Raising a lower bound with dressed operators: three Ge–H σ bonds of methylgermane with its Ge–H8 bond stretched to 2.65 Å

Methylgermane (CH₆Ge, SMILES C[GeH3]), with its Ge–H8 bond stretched from 1.49 to 2.65 Å. Bond lengths in Å: Ge–H6, Ge–H7 1.49. We keep 6 electrons in 6 localized RHF/def2-SVP orbitals, and freeze the other 38. Filled in the mean field: 1 = σ(Ge–H6), 2 = σ(Ge–H7), 3 = σ(Ge–H8). Empty: 4 = σ*(Ge–H8), 5 = σ*(Ge–H6), 6 = σ*(Ge–H7).

Let a_p and b_p remove an up and a down electron from orbital p, and E_pq = a_p†a_q + b_p†b_q. Then H = Σ h_pq E_pq + ½ Σ (pq|rs) (E_pq E_rs − δ_qr E_ps) is defined by these rounded integrals, with h_pq = h_qp and (pq|rs) = (qp|rs) = (rs|pq). Any others are set to zero. That can drop small repulsion integrals, apart from their mean field, which we add to h. With that and the rounding, this H is only a model of the active space. Energies are in millihartree.
h11 = −2125, h22 = −2125, h33 = −1594, h44 = −1530, h55 = −1469, h66 = −1469, h12 = −83, h13 = −33, h14 = −43, h15 = −46, h16 = −75, h23 = −33, h24 = −43, h25 = −75, h26 = −46, h34 = −170, h35 = −59, h36 = −59, h45 = −42, h46 = −42, h56 = −96
(11|11) = 577, (11|22) = 270, (11|33) = 212, (11|44) = 265, (11|55) = 487, (11|66) = 287, (22|22) = 577, (22|33) = 212, (22|44) = 265, (22|55) = 287, (22|66) = 487, (33|33) = 408, (33|44) = 360, (33|55) = 224, (33|66) = 224, (44|44) = 364, (44|55) = 271, (44|66) = 271, (55|55) = 456, (55|66) = 296, (66|66) = 456
(14|14) = 16, (15|15) = 113, (16|16) = 16, (24|24) = 16, (25|25) = 16, (26|26) = 113, (34|34) = 117, (35|35) = 12, (36|36) = 12, (45|45) = 18, (46|46) = 18, (56|56) = 18
(11|15) = −82, (11|25) = 37, (11|26) = 39, (11|34) = 61, (11|35) = 36, (11|46) = −20, (11|56) = 22, (22|15) = 39, (22|16) = 37, (22|26) = −82, (22|34) = 61, (22|36) = 36, (22|45) = −20, (22|56) = 22, (33|14) = 22, (33|15) = 25, (33|24) = 22, (33|26) = 25, (33|34) = −72, (33|45) = 24, (33|46) = 24, (44|15) = 33, (44|26) = 33, (44|34) = −28, (44|45) = 12, (44|46) = 12, (55|15) = −69, (55|25) = 25, (55|26) = 37, (55|34) = 60, (55|35) = 28, (55|46) = −12, (55|56) = 13, (66|15) = 37, (66|16) = 25, (66|26) = −69, (66|34) = 60, (66|36) = 28, (66|45) = −12, (66|56) = 13
(13|15) = 14, (14|45) = 14, (15|34) = 12, (16|56) = 12, (23|26) = 14, (24|46) = 14, (25|56) = 12, (26|34) = 12, (34|35) = 16, (34|36) = 16

E₀ is the lowest energy of this finite-basis H for 6 electrons with total spin 0. ⟨H⟩ is linear in the moments γ_pq = ⟨E_pq⟩ and Γ(pq|rs) = ⟨E_pq E_rs⟩ − δ_qr γ_ps, the spin-free one- and two-electron reduced density matrices (RDMs). As H is real, we can take the state to be real, with γ_pq = γ_qp and Γ(pq|rs) = Γ(rs|pq) = Γ(qp|sr). Minimizing ⟨H⟩ over all values of the moments that meet a chosen set of necessary conditions is a semidefinite program, and gives a lower bound (the variational 2-RDM method, or bootstrap).

Our operators are the excitations E_pq, the triplet excitations M_pq = √6 b_p†a_q, the singlet pairs S_pq = b_q a_p + b_p a_q, the triplet pairs T_pq = √6 a_q a_p, the hole pairs S† and T†, and c_p = √2 a_p and c†. The square roots only clear fractions. Averaging a state over all directions of its spin leaves γ and Γ unchanged, so we always do so, for trial states too. Then γ and Γ determine the averages of our operators' products, through ⟨a_p†a_q⟩ = γ_pq/2, ⟨a_p†b_r†b_s a_q⟩ = [2Γ(pq|rs) + Γ(ps|rq)]/6 and ⟨a_p†a_r†a_s a_q⟩ = [Γ(pq|rs) − Γ(ps|rq)]/6, and the same with a and b exchanged.

The N-representability conditions that we impose are:
- Sum rules, two for the number of electrons and one for the total spin: Σ γ_pp = 6, Σ_r Γ(pq|rr) = 5γ_pq and Σ_r Γ(pr|rq) = −γ_pq.
- The square O†O has ⟨O†O⟩ ≥ 0 for every real combination O of the operators in a chosen basis, so that their moment matrix ⟨A†B⟩ is positive semidefinite. It has a block for each type of operator, and the constant 1 counts as type E. Complete blocks give the P (S, T), Q (S†, T†) and G (E, M) conditions.

For a cubic operator O, the three-body terms cancel in the anticommutator {O†, O} = O†O + OO†, which we take as its square. So ⟨{O†, O}⟩ ≥ 0 is one more condition on the same moments (Erdahl). Cubic operators in the basis get blocks of their own, with entries ⟨{A†, B}⟩. The blocks Ec and Ma hold the products E_pq c_r (spin 1/2) and M_pq a_r (spin 3/2), and if complete they give the T2 condition. Sc and Ta hold S_pq c_r (spin 1/2) and T_pq a_r (spin 3/2), and give T1. Not all are independent, as S_pq c_r + S_qr c_p + S_rp c_q = 0.

This H is small enough to diagonalize, so we do that first. To make a trial state, we take the main kets of the exact lowest state, and optimize and round their amplitudes. This trial state, which we don't normalize, gives an upper bound. In its kets, pq creates the singlet pair a_p†b_q† + a_q†b_p†, and pp creates a_p†b_p†.
ψ = 1000|11 22 33⟩ − 280|11 22 44⟩ − 90|11 33 66⟩ − 90|22 33 55⟩ − 46|11 22 45⟩ − 46|11 22 46⟩ + 35|11 22 34⟩ + 26|11 44 66⟩ + 26|22 44 55⟩ − 15|11 23 44⟩ − 15|13 22 44⟩ + 14|11 22 35⟩ + 14|11 22 36⟩ − 12|11 33 44⟩ − 12|22 33 44⟩ − 10|11 22 55⟩ − 10|11 22 66⟩ − 8|11 33 55⟩ − 8|22 33 66⟩ + 8|33 55 66⟩ − 6|11 22 56⟩ − 6|12 33 55⟩ − 6|12 33 66⟩ − 5|11 23 66⟩ + 5|11 24 66⟩ + 5|11 36 44⟩ − 5|13 22 55⟩ + 5|14 22 55⟩ − 5|15 22 34⟩ + 5|22 35 44⟩ + 4|11 24 36⟩ − 4|11 26 34⟩ − 4|11 33 46⟩ − 4|11 34 66⟩ + 4|11 45 66⟩ − 4|22 33 45⟩ − 4|22 34 55⟩ + 4|22 46 55⟩ − 3|11 23 45⟩ − 3|11 33 56⟩ − 3|13 22 46⟩ + 3|14 22 35⟩ − 3|22 33 56⟩ + 2|11 25 33⟩ + 2|11 44 55⟩ + 2|12 44 55⟩ + 2|12 44 66⟩ + 2|16 22 33⟩ + 2|22 44 66⟩ − 2|44 55 66⟩ − |11 24 55⟩ + |11 26 44⟩ − |11 35 66⟩ + |11 36 45⟩ − |12 33 56⟩ + |13 44 66⟩ − |14 22 66⟩ + |15 22 44⟩ + |15 34 66⟩ + |22 35 46⟩ − |22 36 55⟩ + |23 44 55⟩ + |33 44 55⟩ + |33 44 66⟩
Its energy is U ≈ −7407.465, and its correlation energy, counted from its first ket, is 57. The orbitals hold 1.98, 1.98, 1.84, 0.16, 0.02 and 0.02 electrons. By the gap we mean U minus the lower bound, and by a gain or loss a rise or fall of the lower bound. We also use E₀ to judge our progress and decide when to stop.

We start with every linear and quadratic operator in the basis. The bound is then −7409.831.

The solver's cost grows with the size of the moment matrix, so here we add dressed operators: fixed combinations of up to 4 terms, each of which takes only one row. To find candidates, we take the matrix that each cubic block would have if it were complete, as 1 − θ times its value at the minimizer plus θ times its value in ψ. We search it for small submatrices with a negative eigenvalue, and round the lowest eigenvectors of the most promising. There are three ways to use each: imposing only its own square, adding it to the basis as one operator, so that it can mix with the others in its block, and adding each of its terms separately. Each way includes the one before. At each step we try each candidate as one operator, and keep the one that gains most. Afterwards we compare the three ways for the winner and a random sample of the others. Choices are made before rounding, and ties or very near ties are broken arbitrarily. Gains, losses and computed bounds follow from the rounded gaps, so a very small gain or loss shows as zero. Moments, matrix entries, weights and other diagnostics are each rounded from unrounded values, so they can disagree in the last digits, or show as zero when small. Numbers are computed in floating point unless they are called proved. Proved bounds are rounded outwards, and the windows between them come from the printed numbers, as do percentages. By the minimizer we mean the optimal moments, taken near their analytic centre if they aren't unique.

The dual solution is a certificate: it writes ⟨H⟩ as the bound plus nonnegative terms, such as weighted squares. A term's slack is its value in ψ, so the slacks add up to the gap and show where the bound, or ψ, falls short. In a tight certificate, an operator's square can therefore have a large weight only if the operator nearly annihilates ψ. A certificate's split into squares isn't unique, so squares that we quote in different places can come from different splits. If a square averages to −v at the minimizer, forcing it up to zero should raise the bound by about kv²/2, where k is its stiffness. A new operator often gains more than that, since it allows other squares too. One extra solve gives the stiffness of every square: 1/k = gᵀ(∇²Φ)⁻¹g, where g is the gradient of that average with respect to the independent moments, and Φ = −μ Σ log det is the interior-point solver's barrier, summed over the blocks and scalar inequalities, at the central path's point with μ = gap/200.

Step 1. The gap is 2.366. We try 14 candidates, and show 4.
The minimizer has Γ(11|46) = 0.063 (0.052 in ψ; coefficient −40 in ⟨H⟩, counting every term with this moment) and Γ(56|65) = −0.008 (0.000 in ψ; coefficient 18 in ⟨H⟩). For A = S34c1, B = S45c1, C = S56c1 and D = S35c1,
⟨{A†, A}⟩ = 4 − 2γ11 − 2γ33 − 2γ44 + Γ(11|33) + Γ(11|44) + 2Γ(33|44) + 2Γ(34|43) = 0.012
⟨{A†, B}⟩ = −2γ35 + Γ(11|35) + 2Γ(34|45) + 2Γ(35|44) = −0.020, ⟨{B†, B}⟩ = 4 − 2γ11 − 2γ44 − 2γ55 + Γ(11|44) + Γ(11|55) + 2Γ(44|55) + 2Γ(45|54) = 0.018
⟨{A†, C}⟩ = 2Γ(35|46) + 2Γ(36|45) = 0.006, ⟨{B†, C}⟩ = −2γ46 + Γ(11|46) + 2Γ(45|56) + 2Γ(46|55) = 0.000, ⟨{C†, C}⟩ = 4 − 2γ11 − 2γ55 − 2γ66 + Γ(11|55) + Γ(11|66) + 2Γ(55|66) + 2Γ(56|65) = 0.000
⟨{A†, D}⟩ = −2γ45 + Γ(11|45) + 2Γ(33|45) + 2Γ(34|53) = 0.004, ⟨{B†, D}⟩ = −2γ34 + Γ(11|34) + 2Γ(34|55) + 2Γ(35|54) = −0.009, ⟨{C†, D}⟩ = −2γ36 + Γ(11|36) + 2Γ(35|56) + 2Γ(36|55) = 0.006, ⟨{D†, D}⟩ = 4 − 2γ11 − 2γ33 − 2γ55 + Γ(11|33) + Γ(11|55) + 2Γ(33|55) + 2Γ(35|53) = 0.004
So O = A + B − C + 0.7D has ⟨{O†, O}⟩ = −0.035, against 0.0081 in ψ.
θ | O | ⟨{O†, O}⟩ | in ψ | k | kv²/2 | gain from its square | as one operator | as separate terms
0 | E16c2 + 0.3 E14c2 + 0.1 E44c2 | −0.0060 | 0.011 | 1300 | 0.023 | 0.028 | 0.028 | 0.041
0 | S34c1 + S45c1 − S56c1 + 0.7 S35c1 | −0.035 | 0.0081 | 120 | 0.074 | 0.046 | 0.046 | 0.059
0.7 | T12a5 + T12a6 − 0.35 T12a4 − 0.02 T12a3 | −0.014 | 0.0011 | 800 | 0.078 | 0.083 | 0.083 | 0.094
0.7 | T12a5 + T12a6 − 0.36 T12a4 | −0.012 | 0.0026 | 760 | 0.055 | 0.063 | 0.063 | 0.072
We keep T12a5 + T12a6 − 0.35 T12a4 − 0.02 T12a3. Since T12a6 takes an electron from the nearly empty σ*(Ge–H7), and its adjoint puts an electron into the nearly full σ(Ge–H6), both nearly annihilate ψ, and its square averages to only 0.014 there.

Step 2. The gap is 2.283. We try 13 candidates, and show 4.
Slack in each block or other part of the certificate, leaving out any that rounds to zero: E 1.04, M 0.43, S 0.33, S† 0.44, T 0.01, T† 0.02, Ta 0.01.
The minimizer has Γ(16|44) = −0.026 (0.000 in ψ; coefficient 0 in ⟨H⟩) and Γ(14|61) = −0.031 (−0.026 in ψ; coefficient 0 in ⟨H⟩). For A = E16c2, B = E14c2 and C = E44c2,
⟨{A†, A}⟩ = 2γ11 − Γ(11|22) + 2Γ(16|61) + Γ(22|66) = 0.0004
⟨{A†, B}⟩ = 2Γ(14|61) + Γ(22|46) = −0.008, ⟨{B†, B}⟩ = 2γ11 − Γ(11|22) + 2Γ(14|41) + Γ(22|44) = 0.023
⟨{A†, C}⟩ = 2Γ(16|44) = −0.053, ⟨{B†, C}⟩ = 2γ14 − Γ(14|22) + 2Γ(14|44) = 0.01, ⟨{C†, C}⟩ = 2γ44 + 2Γ(44|44) = 0.62
So O = A + 0.3B + 0.1C has ⟨{O†, O}⟩ = −0.0061, against 0.011 in ψ.
θ | O | ⟨{O†, O}⟩ | in ψ | k | kv²/2 | gain from its square | as one operator | as separate terms
0 | E16c2 + 0.3 E14c2 + 0.1 E44c2 | −0.0061 | 0.011 | 1200 | 0.022 | 0.025 | 0.025 | 0.042
0 | M12a6 + 0.5 M11a4 + 0.4 M12a4 + 0.3 M21a6 | −0.019 | 0.013 | 640 | 0.12 | 0.093 | 0.093 | 0.130
0 | M12a6 + 0.3 M21a6 | −0.0075 | 0.0069 | 2700 | 0.076 | 0.079 | 0.079 | 0.079
0 | S34c2 + 0.8 S46c2 | −0.0092 | 0.0043 | 520 | 0.022 | 0.018 | 0.018 | 0.018
We keep M12a6 + 0.5 M11a4 + 0.4 M12a4 + 0.3 M21a6. Since M21a6 puts an electron into the nearly full σ(Ge–H7), and its adjoint puts an electron into the nearly full σ(Ge–H6), both nearly annihilate ψ, and its square averages to only 0.10 there.

Step 3. The gap is 2.190. We try 15 candidates, and show 5.
The minimizer has γ44 = 0.1598 (0.1565 in ψ) and Γ(11|44) = 0.300 (0.309 in ψ). For A = T14a5 and B = T12a4,
⟨{A†, A}⟩ = 6 − 3γ11 − 3γ44 − 3γ55 + Γ(11|44) + Γ(11|55) − Γ(14|41) − Γ(15|51) + Γ(44|55) − Γ(45|54) = −0.0028
⟨{A†, B}⟩ = 3γ25 − Γ(11|25) + Γ(12|51) + Γ(24|45) − Γ(25|44) = 0.038, ⟨{B†, B}⟩ = 6 − 3γ11 − 3γ22 − 3γ44 + Γ(11|22) + Γ(11|44) − Γ(12|21) − Γ(14|41) + Γ(22|44) − Γ(24|42) = 0.45
So O = A − 0.1B has ⟨{O†, O}⟩ = −0.0059, against 0.0052 in ψ.
θ | O | ⟨{O†, O}⟩ | in ψ | k | kv²/2 | gain from its square | as one operator | as separate terms
0 | E25c1 + 0.3 E24c1 + 0.1 E44c1 + 0.02 E52c1 | −0.0053 | 0.012 | 1300 | 0.018 | 0.018 | 0.018 | 0.041
0 | M21a5 + 0.3 M12a5 | −0.0065 | 0.0068 | 2400 | 0.051 | 0.052 | 0.098 | 0.098
0.7 | S56c1 − 0.9 S45c1 − 0.7 S34c1 − 0.7 S35c1 | −0.024 | 0.0057 | 240 | 0.069 | 0.043 | 0.043 | 0.055
0 | T14a5 − 0.1 T12a4 | −0.0059 | 0.0052 | 1200 | 0.021 | 0.020 | 0.020 | 0.026
0 | T23a6 − 0.7 T15a6 | −0.0085 | 0.0018 | 540 | 0.020 | 0.014 | 0.014 | 0.020
We keep M21a5 + 0.3 M12a5.

Step 4. The gap is 2.092. We try 15 candidates, and show 6.
The minimizer has γ44 = 0.160 (0.157 in ψ) and γ55 = 0.0240 (0.0213 in ψ). For A = T14a5 and B = T12a4,
⟨{A†, A}⟩ = 6 − 3γ11 − 3γ44 − 3γ55 + Γ(11|44) + Γ(11|55) − Γ(14|41) − Γ(15|51) + Γ(44|55) − Γ(45|54) = −0.0016
⟨{A†, B}⟩ = 3γ25 − Γ(11|25) + Γ(12|51) + Γ(24|45) − Γ(25|44) = 0.041, ⟨{B†, B}⟩ = 6 − 3γ11 − 3γ22 − 3γ44 + Γ(11|22) + Γ(11|44) − Γ(12|21) − Γ(14|41) + Γ(22|44) − Γ(24|42) = 0.45
So O = A − 0.1B has ⟨{O†, O}⟩ = −0.0053, against 0.0052 in ψ.
θ | O | ⟨{O†, O}⟩ | in ψ | k | kv²/2 | gain from its square | as one operator | as separate terms
0 | E16c2 + 0.4 E46c2 + 0.1 E16c3 + 0.02 E61c2 | −0.0035 | 0.0058 | 1600 | 0.010 | 0.011 | 0.011 | 0.017
0 | E16c2 + 0.5 E46c2 | −0.0022 | 0.0074 | 1100 | 0.003 | 0.003 | 0.003 | 0.004
0.7 | M63a6 − 0.4 M64a6 − 0.04 M34a6 + 0.02 M62a4 | −0.0031 | 0.00066 | 3400 | 0.016 | 0.020 | 0.023 | 0.053
0 | T14a5 − 0.1 T12a4 | −0.0053 | 0.0052 | 1200 | 0.017 | 0.014 | 0.014 | 0.017
0 | T14a5 − 0.7 T24a6 − 0.2 T12a4 + 0.2 T23a5 | −0.013 | 0.020 | 650 | 0.055 | 0.044 | 0.044 | 0.134
0.7 | T23a6 − 0.5 T13a5 − 0.3 T34a6 | −0.0080 | 0.0019 | 1500 | 0.048 | 0.037 | 0.038 | 0.095
We keep T14a5 − 0.7 T24a6 − 0.2 T12a4 + 0.2 T23a5.

Step 5. The gap is 2.048. We try 15 candidates, and show 5.
Terms with most slack, taking at most one from each block: the square of S11† + 0.99 S22† − 0.31 S26† − 0.3 S15† + … with weight 64 has 0.23; the square of M21a5 − 0.8 M12a6 − 0.4 M11a4 − 0.32 M12a4 + … with weight 13 has 0.19; the square of E26 + 0.92 E15 + 0.9 E22 − 0.88 + … with weight 45 has 0.19.
The minimizer has γ35 = 0.027 (0.022 in ψ; coefficient −118 in ⟨H⟩) and γ55 = 0.0238 (0.0213 in ψ). For A = S45c1, B = S56c1, C = S34c1 and D = S35c1,
⟨{A†, A}⟩ = 4 − 2γ11 − 2γ44 − 2γ55 + Γ(11|44) + Γ(11|55) + 2Γ(44|55) + 2Γ(45|54) = 0.018
⟨{A†, B}⟩ = −2γ46 + Γ(11|46) + 2Γ(45|56) + 2Γ(46|55) = 0.0012, ⟨{B†, B}⟩ = 4 − 2γ11 − 2γ55 − 2γ66 + Γ(11|55) + Γ(11|66) + 2Γ(55|66) + 2Γ(56|65) = 0.002
⟨{A†, C}⟩ = −2γ35 + Γ(11|35) + 2Γ(34|45) + 2Γ(35|44) = −0.0166, ⟨{B†, C}⟩ = 2Γ(35|46) + 2Γ(36|45) = 0.0032, ⟨{C†, C}⟩ = 4 − 2γ11 − 2γ33 − 2γ44 + Γ(11|33) + Γ(11|44) + 2Γ(33|44) + 2Γ(34|43) = 0.012
⟨{A†, D}⟩ = −2γ34 + Γ(11|34) + 2Γ(34|55) + 2Γ(35|54) = −0.0080, ⟨{B†, D}⟩ = −2γ36 + Γ(11|36) + 2Γ(35|56) + 2Γ(36|55) = 0.0043, ⟨{C†, D}⟩ = −2γ45 + Γ(11|45) + 2Γ(33|45) + 2Γ(34|53) = 0.003, ⟨{D†, D}⟩ = 4 − 2γ11 − 2γ33 − 2γ55 + Γ(11|33) + Γ(11|55) + 2Γ(33|55) + 2Γ(35|53) = 0.004
So O = A − B + 0.9C + 0.9D has ⟨{O†, O}⟩ = −0.022, against 0.0080 in ψ.
θ | O | ⟨{O†, O}⟩ | in ψ | k | kv²/2 | gain from its square | as one operator | as separate terms
0 | M22a3 + 0.2 M12a3 + 0.07 M62a4 | −0.0025 | 0.0023 | 3000 | 0.009 | 0.007 | 0.008 | 0.024
0.7 | M22a3 + 0.1 M12a3 + 0.03 M62a4 − 0.01 M24a6 | −0.0023 | 0.00069 | 7400 | 0.020 | 0.017 | 0.018 | 0.032
0 | S45c1 − S56c1 + 0.9 S34c1 + 0.9 S35c1 | −0.022 | 0.0080 | 140 | 0.034 | 0.027 | 0.027 | 0.029
0 | S45c1 + 0.9 S34c1 + 0.7 S35c1 | −0.0077 | 0.0054 | 270 | 0.008 | 0.006 | 0.006 | 0.006
0 | T24a6 − 0.9 T14a5 + 0.6 T12a5 + 0.2 T13a6 | −0.0093 | 0.0076 | 860 | 0.037 | 0.032 | 0.052 | 0.128
We keep T24a6 − 0.9 T14a5 + 0.6 T12a5 + 0.2 T13a6.

Step 6. The gap is 1.996. We try 16 candidates, and show 6.
The minimizer has Γ(12|12) = 0.007 (0.003 in ψ; coefficient 0 in ⟨H⟩) and Γ(26|62) = −0.0055 (−0.0047 in ψ; coefficient 113 in ⟨H⟩). For A = E16c2, B = E12c6 and C = E26c1,
⟨{A†, A}⟩ = 2γ11 − Γ(11|22) + 2Γ(16|61) + Γ(22|66) = 0.00253
⟨{A†, B}⟩ = −γ11 − Γ(12|21) − Γ(16|61) + Γ(26|62) = −0.00161, ⟨{B†, B}⟩ = 2γ11 − Γ(11|66) + 2Γ(12|21) + Γ(22|66) = 0.0028
⟨{A†, C}⟩ = −Γ(12|12) = −0.0067, ⟨{B†, C}⟩ = −Γ(12|12) = −0.0067, ⟨{C†, C}⟩ = 2γ22 − Γ(11|22) + Γ(11|66) + 2Γ(26|62) = 0.061
So O = A + 0.9B + 0.2C has ⟨{O†, O}⟩ = −0.00075, against 0.0029 in ψ.
θ | O | ⟨{O†, O}⟩ | in ψ | k | kv²/2 | gain from its square | as one operator | as separate terms
0 | E16c2 + 0.9 E12c6 + 0.2 E26c1 | −0.00075 | 0.0029 | 7800 | 0.002 | 0.002 | 0.002 | 0.003
0 | M55a6 − M65a6 | −0.0082 | 0.0020 | 1200 | 0.040 | 0.033 | 0.049 | 0.050
0 | M61a6 − 0.9 M61a5 | −0.0051 | 0.0025 | 1300 | 0.017 | 0.018 | 0.026 | 0.026
0.7 | M63a6 − 0.5 M64a6 − 0.04 M34a6 + 0.02 M62a4 | −0.0028 | 0.00072 | 2500 | 0.010 | 0.011 | 0.011 | 0.029
0 | T12a5 − 0.7 T24a6 − 0.5 T12a6 − 0.1 T12a4 | −0.0070 | 0.0011 | 950 | 0.023 | 0.018 | 0.025 | 0.079
0.7 | T12a5 − T12a6 − 0.7 T24a6 + 0.5 T23a6 | −0.011 | 0.0011 | 430 | 0.026 | 0.020 | 0.025 | 0.082
We keep M55a6 − M65a6.

Step 7. The gap is 1.947. We try 15 candidates, and show 6.
The minimizer has Γ(12|33) = 0.009 (0.004 in ψ; coefficient 0 in ⟨H⟩). For A = M22a3, B = M12a3 and C = M62a4,
⟨{A†, A}⟩ = 3γ22 − 3Γ(22|22) − Γ(22|33) − 2Γ(23|32) = 0.0012
⟨{A†, B}⟩ = 3γ12 − 3Γ(12|22) − 2Γ(12|33) − Γ(13|32) = −0.0083, ⟨{B†, B}⟩ = 3γ11 − 2Γ(11|22) − 2Γ(11|33) − Γ(12|21) − Γ(13|31) + Γ(22|33) − Γ(23|32) = 0.038
⟨{A†, C}⟩ = −Γ(23|46) − 2Γ(26|43) = −0.032, ⟨{B†, C}⟩ = −Γ(13|46) − 2Γ(16|43) = −0.007, ⟨{C†, C}⟩ = 3γ66 + Γ(22|44) − 2Γ(22|66) − Γ(24|42) − Γ(26|62) − 2Γ(44|66) − Γ(46|64) = 0.49
So O = A + 0.2B + 0.1C has ⟨{O†, O}⟩ = −0.0024, against 0.0039 in ψ.
θ | O | ⟨{O†, O}⟩ | in ψ | k | kv²/2 | gain from its square | as one operator | as separate terms
0 | M22a3 + 0.2 M12a3 + 0.1 M62a4 | −0.0024 | 0.0039 | 2600 | 0.007 | 0.006 | 0.007 | 0.024
0 | S56c2 − 0.9 S36c2 − 0.3 S46c2 | −0.0085 | 0.0035 | 550 | 0.020 | 0.019 | 0.019 | 0.020
0 | T12a5 − T24a6 + 0.6 T13a4 − 0.3 T12a4 | −0.010 | 0.0063 | 260 | 0.013 | 0.007 | 0.011 | 0.066
0 | T12a5 − 0.8 T24a6 − 0.2 T12a4 | −0.0056 | 0.0017 | 900 | 0.014 | 0.012 | 0.016 | 0.065
0.7 | T12a6 − 0.9 T12a5 + 0.9 T24a6 − 0.7 T14a5 | −0.011 | 0.0015 | 340 | 0.021 | 0.015 | 0.033 | 0.083
0.7 | T12a5 − T12a6 − 0.9 T24a6 | −0.0080 | 0.0014 | 360 | 0.012 | 0.011 | 0.025 | 0.069
We keep T12a6 − 0.9 T12a5 + 0.9 T24a6 − 0.7 T14a5.

Step 8. The gap is 1.914. We try 16 candidates, and show 6.
The minimizer has Γ(22|35) = 0.053 (0.044 in ψ; coefficient 0 in ⟨H⟩) and γ66 = 0.0238 (0.0213 in ψ). For A = S56c2, B = S36c2, C = S26c3 and D = S46c2,
⟨{A†, A}⟩ = 4 − 2γ22 − 2γ55 − 2γ66 + Γ(22|55) + Γ(22|66) + 2Γ(55|66) + 2Γ(56|65) = 0.000
⟨{A†, B}⟩ = −2γ35 + Γ(22|35) + 2Γ(35|66) + 2Γ(36|65) = 0.0047, ⟨{B†, B}⟩ = 4 − 2γ22 − 2γ33 − 2γ66 + Γ(22|33) + Γ(22|66) + 2Γ(33|66) + 2Γ(36|63) = 0.003
⟨{A†, C}⟩ = γ35 + Γ(23|52) − Γ(35|66) − Γ(36|65) = −0.0024, ⟨{B†, C}⟩ = −2 + γ22 + γ33 + γ66 − Γ(22|66) + Γ(23|32) − Γ(26|62) − Γ(33|66) − Γ(36|63) = −0.0003, ⟨{C†, C}⟩ = 4 − 2γ22 − 2γ33 − 2γ66 + Γ(22|33) + 2Γ(22|66) + 2Γ(26|62) + Γ(33|66) = 0.000
⟨{A†, D}⟩ = −2γ45 + Γ(22|45) + 2Γ(45|66) + 2Γ(46|65) = 0.001, ⟨{B†, D}⟩ = −2γ34 + Γ(22|34) + 2Γ(34|66) + 2Γ(36|64) = −0.007, ⟨{C†, D}⟩ = γ34 + Γ(23|42) − Γ(34|66) − Γ(36|64) = 0.003, ⟨{D†, D}⟩ = 4 − 2γ22 − 2γ44 − 2γ66 + Γ(22|44) + Γ(22|66) + 2Γ(44|66) + 2Γ(46|64) = 0.019
So O = A − 0.9B + 0.6C − 0.4D has ⟨{O†, O}⟩ = −0.013, against 0.0044 in ψ.
θ | O | ⟨{O†, O}⟩ | in ψ | k | kv²/2 | gain from its square | as one operator | as separate terms
0 | E12c6 + 0.4 E42c6 − 0.2 E21c6 | −0.0019 | 0.0044 | 2400 | 0.004 | 0.004 | 0.004 | 0.006
0 | M22a3 + 0.3 M12a3 + 0.1 M62a4 | −0.0038 | 0.0058 | 1300 | 0.009 | 0.006 | 0.007 | 0.029
0.7 | M22a3 + 0.1 M12a3 − 0.1 M21a3 + 0.04 M62a4 | −0.0035 | 0.00086 | 3200 | 0.020 | 0.014 | 0.015 | 0.030
0.7 | S15c4 − 0.6 S34c1 + 0.2 S25c1 − 0.04 S55c3 | −0.0074 | 0.0017 | 1300 | 0.036 | 0.026 | 0.026 | 0.029
0 | S56c2 − 0.9 S36c2 + 0.6 S26c3 − 0.4 S46c2 | −0.013 | 0.0044 | 230 | 0.019 | 0.018 | 0.018 | 0.019
0 | T14a5 + 0.5 T24a6 + 0.2 T14a6 + 0.2 T24a5 | −0.0068 | 0.0023 | 550 | 0.013 | 0.007 | 0.009 | 0.049
We keep S15c4 − 0.6 S34c1 + 0.2 S25c1 − 0.04 S55c3.

Step 9. The gap is 1.888. We try 15 candidates, and show 5.
The minimizer has γ44 = 0.1597 (0.1565 in ψ) and Γ(23|62) = −0.026 (−0.022 in ψ; coefficient 28 in ⟨H⟩). For A = S26c4, B = S46c2, C = S23c4 and D = S33c2,
⟨{A†, A}⟩ = 4 − 2γ22 − 2γ44 − 2γ66 + Γ(22|44) + 2Γ(22|66) + 2Γ(26|62) + Γ(44|66) = 0.0028
⟨{A†, B}⟩ = −2 + γ22 + γ44 + γ66 − Γ(22|66) + Γ(24|42) − Γ(26|62) − Γ(44|66) − Γ(46|64) = −0.0074, ⟨{B†, B}⟩ = 4 − 2γ22 − 2γ44 − 2γ66 + Γ(22|44) + Γ(22|66) + 2Γ(44|66) + 2Γ(46|64) = 0.016
⟨{A†, C}⟩ = −2γ36 + 2Γ(22|36) + 2Γ(23|62) + Γ(36|44) = −0.0074, ⟨{B†, C}⟩ = γ36 − Γ(22|36) − Γ(23|62) − Γ(34|46) − Γ(36|44) = 0.0094, ⟨{C†, C}⟩ = 4 − 2γ22 − 2γ33 − 2γ44 + 2Γ(22|33) + Γ(22|44) + 2Γ(23|32) + Γ(33|44) = 0.008
⟨{A†, D}⟩ = −2Γ(34|36) = 0.177, ⟨{B†, D}⟩ = 4Γ(34|36) = −0.354, ⟨{C†, D}⟩ = 2γ34 + 2Γ(23|42) − 2Γ(33|34) = −0.13, ⟨{D†, D}⟩ = 8 − 4γ22 − 8γ33 + 4Γ(22|33) + 4Γ(33|33) = 7.28
So O = A − 0.9B + 0.6C − 0.05D has ⟨{O†, O}⟩ = −0.011, against 0.0038 in ψ.
θ | O | ⟨{O†, O}⟩ | in ψ | k | kv²/2 | gain from its square | as one operator | as separate terms
0 | E12c6 + E16c2 + 0.2 E26c1 | −0.00066 | 0.0031 | 8700 | 0.002 | 0.002 | 0.002 | 0.002
0 | S26c4 − 0.9 S46c2 + 0.6 S23c4 − 0.05 S33c2 | −0.011 | 0.0038 | 360 | 0.022 | 0.023 | 0.023 | 0.029
0.7 | S26c4 − 0.6 S34c2 + 0.2 S16c2 − 0.04 S66c3 | −0.0072 | 0.0018 | 1800 | 0.047 | 0.042 | 0.062 | 0.070
0 | S26c4 − 0.6 S34c2 + 0.2 S46c3 | −0.0047 | 0.0029 | 2200 | 0.024 | 0.025 | 0.031 | 0.033
0 | T24a6 + 0.2 T14a6 − 0.1 T23a5 | −0.0050 | 0.0020 | 1200 | 0.015 | 0.011 | 0.015 | 0.031
We keep S26c4 − 0.6 S34c2 + 0.2 S16c2 − 0.04 S66c3.

Step 10. The gap is 1.826. We try 15 candidates, and show 5.
The minimizer has Γ(12|33) = 0.009 (0.004 in ψ; coefficient 0 in ⟨H⟩). For A = M22a3, B = M12a3, C = M23a4 and D = M62a4,
⟨{A†, A}⟩ = 3γ22 − 3Γ(22|22) − Γ(22|33) − 2Γ(23|32) = 0.0013
⟨{A†, B}⟩ = 3γ12 − 3Γ(12|22) − 2Γ(12|33) − Γ(13|32) = −0.0093, ⟨{B†, B}⟩ = 3γ11 − 2Γ(11|22) − 2Γ(11|33) − Γ(12|21) − Γ(13|31) + Γ(22|33) − Γ(23|32) = 0.032
⟨{A†, C}⟩ = 3Γ(22|24) + Γ(23|34) − Γ(24|33) = 0.0053, ⟨{B†, C}⟩ = 3Γ(12|42) = 0.000, ⟨{C†, C}⟩ = 3γ22 − 2Γ(22|33) − 2Γ(22|44) − Γ(23|32) − Γ(24|42) + Γ(33|44) − Γ(34|43) = 0.030
⟨{A†, D}⟩ = −Γ(23|46) − 2Γ(26|43) = −0.033, ⟨{B†, D}⟩ = −Γ(13|46) − 2Γ(16|43) = −0.006, ⟨{C†, D}⟩ = −3Γ(23|26) = 0.003, ⟨{D†, D}⟩ = 3γ66 + Γ(22|44) − 2Γ(22|66) − Γ(24|42) − Γ(26|62) − 2Γ(44|66) − Γ(46|64) = 0.49
So O = A + 0.3B − 0.2C + 0.1D has ⟨{O†, O}⟩ = −0.0045, against 0.0068 in ψ.
θ | O | ⟨{O†, O}⟩ | in ψ | k | kv²/2 | gain from its square | as one operator | as separate terms
0 | E12c6 + E16c2 + 0.2 E26c1 | −0.00075 | 0.0031 | 8300 | 0.002 | 0.002 | 0.002 | 0.003
0 | M22a3 + 0.3 M12a3 − 0.2 M23a4 + 0.1 M62a4 | −0.0045 | 0.0068 | 1200 | 0.012 | 0.009 | 0.009 | 0.045
0 | M11a4 + M54a5 + 0.7 M31a5 + 0.2 M13a5 | −0.0063 | 0.012 | 710 | 0.014 | 0.013 | 0.031 | 0.047
0 | S55c1 − 0.6 S44c1 − 0.14 S33c1 | −0.0059 | 0.017 | 360 | 0.006 | 0.004 | 0.009 | 0.017
0 | T23a6 − 0.5 T15a6 − 0.3 T13a4 − 0.2 T13a6 | −0.0046 | 0.0025 | 630 | 0.007 | 0.003 | 0.006 | 0.028
We keep M11a4 + M54a5 + 0.7 M31a5 + 0.2 M13a5.

Step 11. The gap is 1.795. We try 14 candidates, and show 6.
θ | O | ⟨{O†, O}⟩ | in ψ | k | kv²/2 | gain from its square | as one operator | as separate terms
0 | E12c6 + E16c2 + 0.2 E26c1 | −0.00034 | 0.0031 | 8600 | <0.001 | 0.000 | 0.000 | 0.000
0 | M22a3 − 0.6 M12a6 + 0.1 M62a4 | −0.0029 | 0.0043 | 1200 | 0.005 | 0.003 | 0.009 | 0.021
0 | S36c2 − S56c2 − 0.5 S15c2 + 0.3 S46c2 | −0.010 | 0.0057 | 290 | 0.015 | 0.010 | 0.010 | 0.024
0 | S56c2 − 0.9 S36c2 + 0.5 S15c2 | −0.0068 | 0.0078 | 360 | 0.008 | 0.005 | 0.008 | 0.021
0 | T14a5 + T25a6 + 0.5 T15a6 + 0.1 T35a6 | −0.0091 | 0.0017 | 490 | 0.020 | 0.015 | 0.028 | 0.065
0 | T13a4 − T23a6 − 0.1 T12a4 | −0.0061 | 0.0019 | 570 | 0.011 | 0.007 | 0.008 | 0.037
We keep T14a5 + T25a6 + 0.5 T15a6 + 0.1 T35a6.

Step 12. The gap is 1.767. We try 10 candidates, and show 4.
The off-diagonal moments that lower the minimizer's energy most, relative to ψ, are γ35 = 0.027 (0.022 in ψ; coefficient −118 in ⟨H⟩), Γ(26|34) = −0.044 (−0.022 in ψ; coefficient 24 in ⟨H⟩), γ36 = 0.026 (0.022 in ψ; coefficient −118 in ⟨H⟩) and γ16 = 0.0066 (0.0037 in ψ; coefficient −150 in ⟨H⟩).
θ | O | ⟨{O†, O}⟩ | in ψ | k | kv²/2 | gain from its square | as one operator | as separate terms
0 | M64a6 − 0.7 M53a4 + 0.3 M43a4 | −0.0027 | 0.0042 | 860 | 0.003 | 0.002 | 0.009 | 0.013
0 | T24a6 − 0.8 T25a6 − 0.7 T23a4 − 0.1 T35a6 | −0.0091 | 0.0036 | 150 | 0.006 | 0.001 | 0.012 | 0.055
0.7 | T13a5 + 0.3 T15a6 − 0.1 T23a5 | −0.0027 | 0.00082 | 2400 | 0.009 | 0.005 | 0.007 | 0.035
0 | T24a6 − 0.4 T23a4 | −0.0028 | 0.0011 | 2400 | 0.009 | 0.005 | 0.011 | 0.016
We keep T24a6 − 0.8 T25a6 − 0.7 T23a4 − 0.1 T35a6.

With 12 dressed operators, the bound is −7409.220 and the gap is 1.755. We stop here to keep the program small. The operators' squares alone would leave a gap of 1.928, and their separate terms (31 operators) would leave 1.639.
For comparison, a greedy search with up to 12 plain operators, which also adds many operators at once and prunes them, picks these, with the gap after each: T12a4, T12a5, T12a6, T14a5, T15a6, T24a6 and T25a6 → 2.053; T35a6 → 2.015; T12a3 → 1.979; M12a5 and M21a5 → 1.906; M23a5 → 1.861.

Completing every cubic block would leave a gap of 0.092.

The sum-of-squares certificate for the conditions that we chose, rounded to rational numbers and verified in exact arithmetic, proves E₀ ≥ −7409.221. These are some of its main squares:
weight | operator | slack
142 | E22 + 0.99 E66 + 0.45 E44 − 2.89 + … | 0.13
130 | S22† − 0.24 S26† + 0.09 S66† + 0.07 S11† + … | 0.12
85 | E33 + 0.94 E44 − 0.57 E34 − 1.95 + … | 0.12
44 | E34 + 0.29 E43 + 0.25 E14 + 0.24 E24 + … | 0.04
41 | S33† − 0.55 S34† + 0.26 S44† + 0.09 S46† + … | 0.04
15 | S44 + 0.67 S26 + 0.64 S15 − 0.35 S34 + … | 0.05
The sum E22 + E66 counts the electrons in σ(Ge–H7) and σ*(Ge–H7) together, and that number fluctuates much less than its parts: its variance is 0.0065 in ψ, against 0.034 for E22 alone.
To see why S22† and S66† go together, note that S22†|11 33 66⟩ = S66†|11 22 33⟩. These kets have amplitudes −90 and 1000 in ψ, so they cancel in S22† + 0.09 S66†. Its square averages to 0.0012 in ψ, against 0.033 for S22† alone.
The sum E33 + E44 counts the electrons in σ(Ge–H8) and σ*(Ge–H8) together, and that number fluctuates much less than its parts: its variance is 0.012 in ψ, against 0.30 for E33 alone.

With the trial state, we have proved −7409.221 ≤ E₀ ≤ −7407.465, a window of 1.756, or 3.1% of ψ's correlation energy. Our earlier diagonalization gave E₀ ≈ −7407.539, so the lower bound is off by 1.682 and the upper by 0.074.